Two strictly correlated electrons in a dot of 10 squares

In the continuous plane, the density ρ is constant on unit squares, listed with their lowest corners: A (1,0) 0.2, B (2,0) 0.3, C (1,1) 0.3, D (2,1) 0.2, E (3,1) 0.1, F (0,2) 0.15, G (1,2) 0.1, H (2,2) 0.1, J (3,2) 0.2, K (2,3) 0.35. Pairs at distance d repel with w = 1/d. V is the least mean repulsion of any plan, a joint distribution of the 2 positions with density ρ.

Bounds on V are rounded outwards (lower ones down, upper ones up). Gaps come from the printed numbers.

With ∫rρ = (4.4, 3.75) and ∫r²ρ ≈ 20.53, the mean d² of a pair is at most about 2(20.53 − 33.42/2) = 7.64, which would need a fixed centre of mass. As w is falling and convex in d², V ≥ 0.361.

A plan on cell centres becomes a continuous one, with the same distances, when all particles slide together across their cells. This one gives V ≤ 0.420:
probability | cells | d² | repulsion, rounded
0.1 | AH | 5 | 0.447
0.1 | AK | 10 | 0.316
0.1 | BG | 5 | 0.447
0.2 | BK | 9 | 0.333
0.1 | CE | 4 | 0.500
0.2 | CJ | 5 | 0.447
0.15 | DF | 5 | 0.447
0.05 | DK | 4 | 0.500

For a lower bound, take any plan and round each coordinate up or down at random, independently and without bias, to a mesh of spacing h. That adds a variance of h²/6 on average, so if w″ ≤ κ the repulsion rises by at most κh²/6 for each pair and axis, or κh²/3 in all. Lowering 1/d to (3c² − d²)/(2c³) for d < c makes κ = 2/c³. Whatever the plan, each cell's weight goes equally to its corners, giving node occupations m. So for any potential u on the nodes, the rounded plan costs at least the mesh bound, Σmu + min(repulsion − Σu), minimized over all their configurations. For h = 1 and c = 2.6, with an optimal u rounded:
y = 0, x = 1, 2, 3: m = 0.05, 0.125, 0.075; u = 0.048, 0.092, 0.074
y = 1, x = 1, 2, 3, 4: m = 0.125, 0.25, 0.15, 0.025; u = 0.129, 0.21, 0.186, 0.067
y = 2, x = 0, 1, 2, 3, 4: m = 0.0375, 0.1375, 0.175, 0.15, 0.075; u = 0.028, 0.157, 0.243, 0.214, 0.084
y = 3, x = 0, 1, 2, 3, 4: m = 0.0375, 0.0625, 0.1375, 0.1625, 0.05; u = 0, 0.076, 0.15, 0.133, 0.052
y = 4, x = 2, 3: m = 0.0875, 0.0875; u = 0.032, 0.015
Rounded down, Σmu is 0.2749 and the minimum is 0.0909, with particles at (2, 2) and (2, 2).

Finer meshes, with upper bounds from sliding plans across cells of side h (the best of which stands for V in gap/V), give
h | nodes | c | mesh bound | κh²/3, rounded up | V ≥ | V ≤ | gap/V | time
1 | 19 | 2.6 | 0.365 | 0.038 | 0.327 | 0.420 | 24% | 0.02 s
1/2 | 57 | 2.4 | 0.382 | 0.013 | 0.369 | 0.402 | 8.4% | 0.02 s
1/3 | 115 | 2.4 | 0.3844 | 0.0054 | 0.3790 | 0.3961 | 4.4% | 0.05 s
1/4 | 193 | 2.3 | 0.3873 | 0.0035 | 0.3838 | 0.3942 | 2.6% | 0.1 s
1/6 | 409 | 2.3 | 0.3879 | 0.0016 | 0.3863 | 0.3928 | 1.7% | 0.3 s
1/8 | 705 | 2.3 | 0.3881 | 0.0009 | 0.3872 | 0.3925 | 1.4% | 0.9 s

Averages over the finest plan (uncertified):
one electron in | its partner's position | distance
A, around (1.5, 0.5) | (2.8, 2.7) | 2.6
B, around (2.5, 0.5) | (1.9, 2.9) | 2.6
C, around (1.5, 1.5) | (3.4, 2.5) | 2.5
D, around (2.5, 1.5) | (1.2, 2.7) | 2.5
E, around (3.5, 1.5) | (1.2, 1.9) | 2.4
F, around (0.5, 2.5) | (2.8, 1.4) | 2.6
G, around (1.5, 2.5) | (2.8, 0.5) | 2.5
H, around (2.5, 2.5) | (1.8, 0.2) | 2.5
J, around (3.5, 2.5) | (1.4, 1.3) | 2.5
K, around (2.5, 3.5) | (2.1, 0.9) | 2.7